CN¹²⁺ at a bond length of 1: a moment bootstrap for the energy, and which identities to add

An electron moves around two fixed nuclei on the z axis: A, of charge 7, at z = −0.5, and B, of charge 6, at z = 0.5. Its distances are a from A and b from B. E is the ground-state energy. In atomic units, without the constant Coulomb energy between A and B,
  H = −∇²/2 + V, with V = −7/a − 6/b.
A large variational calculation gives E ≈ −30.5451 (computed), and the continuum starts at 0. The task is to prove a lower bound without a basis set.

Use the prolate spheroidal coordinates λ = a + b and μ = a − b, and let p = λ² − μ², so that λ ≥ 1, −1 ≤ μ ≤ 1 and V = 2μ/p − 26λ/p. The lowest state is unique and has no nodes, so it is a function of λ and μ. With Δ = ∇²,
  |∇λ|² = 4(λ² − 1)/p, |∇μ|² = 4(1 − μ²)/p, ∇λ·∇μ = 0, Δλ = 8λ/p, Δμ = −8μ/p.

Let ψ be the lowest state, ⟨X⟩ the mean of X with weight |ψ|², and g = ∇ ln ψ. For any function f, ⟨f(H − E)⟩ = 0, which after integrating by parts reads
  ⟨f|g|²/2 + f(V − E) − Δf/4⟩ = 0.
For any vector field Y, integrating by parts gives
  ⟨Y·g + div Y/2⟩ = 0,
where div(h∇v) = ∇h·∇v + hΔv. Here Y and ∇f must stay bounded near the charges, have no jumps, and grow at most like a power, so that no boundary term is left. The bootstrap keeps a few of these identities, forgets that they come from a wave function, and allows any probability distribution of the configuration and of g that satisfies them. The bound is the lowest energy of any allowed distribution. An identity that this distribution already satisfies can't improve it alone. One that it violates may not either, if other distributions tie with it. To prove a bound, add the identities with multipliers, so that f and Y become sums. Completing the square in g gives
  ⟨f(V − E) − Δf/4 + div Y/2 − |Y|²/(2f)⟩ ≤ 0, provided that f ≥ 0.
So if the function in these brackets is nowhere negative with E₀ in place of E, then (E − E₀)⟨f⟩ ≥ 0, and E ≥ E₀. “Proved” means that this was verified rigorously for all configurations by Bernstein subdivision. Proved bounds are rounded down, and the gaps and their percentages come from the bounds and E as printed. Limits are for ε → 0⁺, and a vanishing probability can still add to a mean that is large there. The distributions are rounded, so they meet even the kept identities only to within about 3% of their terms.

Each round scans a list of 23 simple identities for single additions, taking each f with its matching Y. It also looks for groups, by adding all the identities up to some degree and, if they gain, dropping the least useful in turn. It sets aside additions that gain too little, are numerically doubtful, or would bring more than 6 new identities or 17 in all. Of the rest it keeps the one with the largest estimate of ln(old gap/new gap)/(n + 1), even if another has a better bound. Here n is the number of identities added, and the gap is to the computed E. Any other additions shown are picked afterwards, and only if their bounds are worse and don't nearly tie. The tests on the distributions also come afterwards, and play no part in the choice.

Start with (1) and (2):
  (1) f = 1: ⟨|g|²⟩/2 + 2⟨μ/p⟩ − 26⟨λ/p⟩ − E = 0.
  (2) Y = ∇λ: ⟨∇λ·g⟩ + 4⟨λ/p⟩ = 0.
With f = 1 and Y = 7∇λ, E ≥ −98 is proved, which leaves a gap of 67 to the computed E.
The allowed distribution with the lowest energy is about this one (computed), which no wave function has:
  probability 1 at λ = 1/ε + 1, μ = 0 (far away, in the midplane), with g = −7∇λ
  probability 14ε at λ = 1, μ = ε − 1 (at A), with g = −7∇λ

Round 1. Some of the candidate identities, tested on this distribution with E = −98:
  (3) f = μ: ⟨μ|g|²⟩/2 + 2⟨μ/p⟩ − 26⟨λμ/p⟩ + 2⟨μ²/p⟩ − E⟨μ⟩ = 0.
    Here the left side is 0 − 14 + 182 + 14 + 0 ≈ 182.
  (4) Y = μ∇λ: ⟨μ∇λ·g⟩ + 4⟨λμ/p⟩ = 0.
    Here the left side is 0 − 28.0 ≈ −28.0.
  (5) Y = ∇μ: ⟨∇μ·g⟩ − 4⟨μ/p⟩ = 0.
    Here the left side is 0 + 28.0 ≈ 28.0.
  (6) Y = μ∇μ: ⟨μ∇μ·g⟩ + 2⟨1/p⟩ − 6⟨μ²/p⟩ = 0.
    Here the left side is 0 + 14.0 − 42.0 ≈ −28.0.
Adding identities to those kept so far would give (computed):
  (3) and (4): E ≥ −93
  (5): E ≥ −84
  (6): E ≥ −34
Keep (6). With f = 1 and Y = 3.8∇λ − 3.6μ∇μ, E ≥ −33.8 is proved, which leaves a gap of 3.3.
The allowed distribution with the lowest energy is about this one (computed), which no wave function has:
  probability 1 at λ = 1.14, μ = −0.87 (0.14 from A), with g = −3.8∇λ − 3.13∇μ

Round 2. Some of the candidate identities, tested on this distribution with E = −33.8:
  (7) f = λ: ⟨λ|g|²⟩/2 − 2⟨λ/p⟩ − 26⟨λ²/p⟩ + 2⟨λμ/p⟩ − E⟨λ⟩ = 0.
    Here the left side is 28.2 − 4.2 − 62.3 − 3.7 + 38.5 ≈ −3.5.
  (8) Y = λ∇λ: ⟨λ∇λ·g⟩ + 6⟨λ²/p⟩ − 2⟨1/p⟩ = 0.
    Here the left side is −9.6 + 14.4 − 3.7 ≈ 1.1.
  (5) as above.
    Here the left side is −5.61 + 6.41 ≈ 0.80.
  (9) Y = μ²∇λ: ⟨μ²∇λ·g⟩ + 4⟨λμ²/p⟩ = 0.
    Here the left side is −6.35 + 6.36 ≈ 0.01.
  (10) f = μ²: ⟨μ²|g|²⟩/2 − 2⟨1/p⟩ + 6⟨μ²/p⟩ − 26⟨λμ²/p⟩ + 2⟨μ³/p⟩ − E⟨μ²⟩ = 0.
    Here the left side is 18.7 − 3.7 + 8.4 − 41.3 − 2.4 + 25.6 ≈ 5.3.
  (3) as above.
    Here the left side is −21.5 − 3.2 + 47.5 + 2.8 − 29.4 ≈ −3.8.
  (4) as above.
    Here the left side is 7.30 − 7.31 ≈ −0.01.
  (11) Y = λ∇μ: ⟨λ∇μ·g⟩ − 4⟨λμ/p⟩ = 0.
    Here the left side is −6.39 + 7.31 ≈ 0.92.
Adding identities to those kept so far would give (computed):
  (7) and (8): E ≥ −33.7
  (5): E ≥ −33.1
  (9) and (10): E ≥ −31.5
  (3) and (4): E ≥ −33.2
  (11): E ≥ −33.1
Keep (9) and (10). Leaving one of them out would give, for example (computed):
  (9) alone: no gain (meaning under about 1% of what is left to gain)
  (10) alone: E ≥ −33.4
With f = 1 + 0.83μ² and Y = (3.66 + 3μ²)∇λ − 5.36μ∇μ, E ≥ −31.55 is proved, which leaves a gap of 1.0.
The allowed distribution with the lowest energy is about this one (computed), which no wave function has:
  probability 0.8 at λ = 1.147, μ = −0.74 (0.20 from A), with g = −3.65∇λ − 2.73∇μ
  probability 0.2 at λ = 1.147, μ = −1 (on the axis, 0.074 from A), with g = −3.64∇λ − 2.93∇μ

Round 3. Some of the candidate identities, tested on this distribution with E = −31.55:
  (5) as above.
    Here the left side is −5.15 + 5.62 ≈ 0.47.
  (11) as above.
    Here the left side is −5.90 + 6.44 ≈ 0.54.
  (3) as above.
    Here the left side is −17.0 − 2.8 + 41.9 + 2.4 − 25.0 ≈ −0.5.
  (4) as above.
    Here the left side is 6.46 − 6.44 ≈ 0.02.
  (12) f = λ²: ⟨λ²|g|²⟩/2 + 2⟨1/p⟩ − 6⟨λ²/p⟩ − 26⟨λ³/p⟩ + 2⟨λ²μ/p⟩ − E⟨λ²⟩ = 0.
    Here the left side is 27.7 + 3.4 − 13.2 − 65.7 − 3.7 + 41.5 ≈ −10.0.
  (13) Y = λ²∇λ: ⟨λ²∇λ·g⟩ + 8⟨λ³/p⟩ − 4⟨λ/p⟩ = 0.
    Here the left side is −10.1 + 20.2 − 7.7 ≈ 2.4.
Adding identities to those kept so far would give (computed):
  (5): E ≥ −31.32
  (11): E ≥ −31.35
  (3), (4) and (11): E ≥ −31.02
  (12) and (13): no gain
Keep (3), (4) and (11). Leaving one of them out would give, for example (computed):
  (3) and (4) alone: E ≥ −31.49
  (3) and (11) alone: E ≥ −31.34
With f = 1 − 0.47μ + 0.33μ² and Y = (3.068 − 1.8μ + 1.8μ²)∇λ + (1.44λ − 3.95μ)∇μ, E ≥ −31.03 is proved, which leaves a gap of 0.48.
The allowed distribution with the lowest energy is about this one (computed), which no wave function has:
  probability 0.761 at λ = 1.161, μ = −0.74 (0.21 from A), with g = −3.52∇λ − 3.01∇μ
  probability 0.18 at λ = 1.134, μ = −1 (on the axis, 0.067 from A), with g = −3.7∇λ − 3.1∇μ
  probability 0.03 at λ = 1, μ = 0.82 (between A and B, 0.090 from B), with g = −3.35∇λ + 2.15∇μ
  probability 0.029 at λ = 1.6, μ = 1 (on the axis, 0.30 from B), with g = −3.57∇λ + 1.91∇μ

Round 4. Some of the candidate identities, tested on this distribution with E = −31.03:
  (14) Y = μ²∇μ: ⟨μ²∇μ·g⟩ + 4⟨μ/p⟩ − 8⟨μ³/p⟩ = 0.
    Here the left side is −2.66 − 4.96 + 7.57 ≈ −0.05.
  (5) as above.
    Here the left side is −4.92 + 4.96 ≈ 0.04.
  (12) as above.
    Here the left side is 30.1 + 3.4 − 13.4 − 66.9 − 3.3 + 42.2 ≈ −7.9.
  (15) f = λμ: ⟨λμ|g|²⟩/2 + 2⟨λμ²/p⟩ − 26⟨λ²μ/p⟩ − E⟨λμ⟩ = 0.
    Here the left side is −17.9 + 2.8 + 42.5 − 24.4 ≈ 3.0.
  (16) Y = λμ∇λ: ⟨λμ∇λ·g⟩ + 6⟨λ²μ/p⟩ − 2⟨μ/p⟩ = 0.
    Here the left side is 6.36 − 9.81 + 2.48 ≈ −0.97.
  (7) as above.
    Here the left side is 25.6 − 3.9 − 58.0 − 2.9 + 36.1 ≈ −3.1.
Adding identities to those kept so far would give (computed):
  (14): no gain
  (15) and (16): no gain
  (5): E ≥ −30.97
  (5), (7) and (12): E ≥ −30.82
Keep (5), (7) and (12). Leaving one of them out would give, for example (computed):
  (5) and (12) alone: E ≥ −30.97
  (5) and (7) alone: E ≥ −30.97
With f = 1 − 0.16λ − 0.44μ + 0.04λ² + 0.263μ² and Y = (3.053 − 1.6μ + μ²)∇λ + (1.6 − 0.1λ − 3.406μ)∇μ, E ≥ −30.84 is proved, which leaves a gap of 0.29.
One more round was tried, but did not end in a better proved bound.

With 11 identities, the gap is 0.44% of the first one, and 0.97% of the binding energy.